Relaxation of a shock in a biased exclusion process with up to 2 particles a site

A particle hops from a site with a to a neighbour with b at rate u(a)v(b) times 2/3 to the right and 1/3 to the left, where u(1…2) = 2, 1 and v(0…1) = 1, 2. Detailed balance makes minus the generator similar to a symmetric H = Σhᵢ on the infinite chain. Bound Δ, the infimum of its positive spectrum over finite changes to the empty chain, the full chain and the kink that is empty on the left and full on the right.

All bounds are rounded outwards (lower ones down, upper ones up). The percentage width comes from the printed bounds.

By occupations, minus the generator has these nonzero blocks on one bond:
01 10 (and 1 more with this spectrum): [[2,−2], [−4,4]]/3, eigenvalues 0, 2
02 11 20: [[1,−1,0], [−8,12,−4], [0,−2,2]]/3, characteristic polynomial x(9x² − 45x + 22), eigenvalues 0, (15 − √137)/6, (15 + √137)/6
The largest eigenvalue of any block is at most 9/2. The slowest blocks on two bonds are
001 010 100 (and 1 more with this spectrum): [[2,−2,0], [−4,6,−2], [0,−4,4]]/3, characteristic polynomial x(9x² − 36x + 28), eigenvalues 0, (6 − 2√2)/3, (6 + 2√2)/3
002 011 020 101 110 200 (and 1 more with this spectrum): [[1,−1,0,0,0,0], [−8,14,−4,−2,0,0], [0,−2,3,0,−1,0], [0,−4,0,6,−2,0], [0,0,−8,−4,16,−4], [0,0,0,0,−2,2]]/3, characteristic polynomial x(27x⁵ − 378x⁴ + 1749x³ − 3042x² + 1972x − 392), eigenvalues 0, 0.362, 0.752, 1.72, 5.09, …
012 021 102 111 120 201 210: [[4,−2,−2,0,0,0,0], [−4,5,0,−1,0,0,0], [−4,0,5,−1,0,0,0], [0,−8,−8,24,−4,−4,0], [0,0,0,−2,4,0,−2], [0,0,0,−2,0,4,−2], [0,0,0,0,−4,−4,8]]/3, characteristic polynomial x(3x − 4)(3x − 5)(3x − 8)(27x³ − 333x² + 912x − 304), eigenvalues 0, 0.386, 4/3, 5/3, 8/3, …

Upper bounds. A lone particle or hole has the band w(1 − (2√2/3)cos k), with w = 2, so Δ ≤ 0.1144. A kink's sector has exactly one zero mode, so by min–max the second level of any truncation is at least Δ. The configurations …0022…, …001122…, …0010122…, …002022…, …0012122… give [[1,−1,0,0,0], [−8,16,−2,−4,−2], [0,−4,10,0,0], [0,−2,0,4,0], [0,−4,0,0,10]]/3, whose lowest level is about 0.108 and whose second is at most 1.14. A droplet, a few particles in the empty chain or holes in the full one, has no zero mode, so its first level counts. It is taken up to translation, at k = 0. Keeping more and more configurations, and leaving out sectors that repeat a last bound:
sector of | configurations kept | Δ ≤ | seconds, including any abandoned larger truncations
…0022… | 5, 19, 147 | 1.14, 0.572, 0.261 | 0.5
…00122… | 6, 22, 164 | 1.40, 0.688, 0.337 | 0.6
…00200… | 3, 5, 9, 15, 31 | 0.258, 0.196, 0.171, 0.167, 0.166 | 0.03
…002100… | 8, 19, 53, 134, 526 | 0.527, 0.319, 0.252, 0.240, 0.238 | 1

Lower bounds. Let εₘ be the least nonzero level of m consecutive terms with open ends. Terms more than 1 apart commute, so their products are ≥ 0, and ‖h‖ ≤ 9/2. Squaring the block and adding its translates, as Knabe did, then gives Δ ≥ (mεₘ − 9/2)/(m − 1), which no length below makes positive. More flexibly, a semidefinite program makes Σᵢⱼhᵢhⱼ/(m − |i − j|) − γΣhᵢ/m + Y⊗1 − 1⊗Y ≥ 0 on the block, where Y acts on the excited states of m − 1 terms, within each class of strings that they connect. Over all translates Y cancels and only distant products are missing, so H² ≥ γH and Δ ≥ γ.
m | largest matrix | εₘ ≥ | particles in it | unknowns in Y | γ | seconds
2 | 7 | 0.3623 | 2 | 5 | fails (≈ −0.11) | 0.02
3 | 19 | 0.2603 | 4 | 57 | 0.0647 | 0.07
4 | 51 | 0.2129 | 4 | 513 | 0.0939 | 0.3
5 | 141 | 0.1814 | 6 | 4355 | 0.101 | 21
6 | 393 | 0.1639 | 6 | – | not run | 0.4

What mattered at m = 4. Each version of that inequality is limited by a worst block state (uncertified), whose products at distance 0, 1, … add up to about the best γ, in units of its energy. With Y = 0 it has 14, 36, 36, 14% of its energy on successive terms (averaged over degenerate states), whereas Y forces equal shares.
version | % of its energy in the leading parts of h, by particles n on the bond | products by distance | γ
Y = 0 | n = 2: 55.2, n = 1: 22.4, n = 3: 22.4 | 1.326, −1.410, 0.0003, ≈0 | none
no products beyond distance 1 | n = 2: 85.2, n = 1: 7.4, n = 3: 7.4 | 0.8621, −0.8541 | 0.00797
full | n = 2: 50, n = 1: 25, n = 3: 25 | 1.3709, −1.2944, 0.0166, 0.0008 | 0.0939

So 0.101 ≤ Δ ≤ 0.1144, a width of 12% of the upper bound.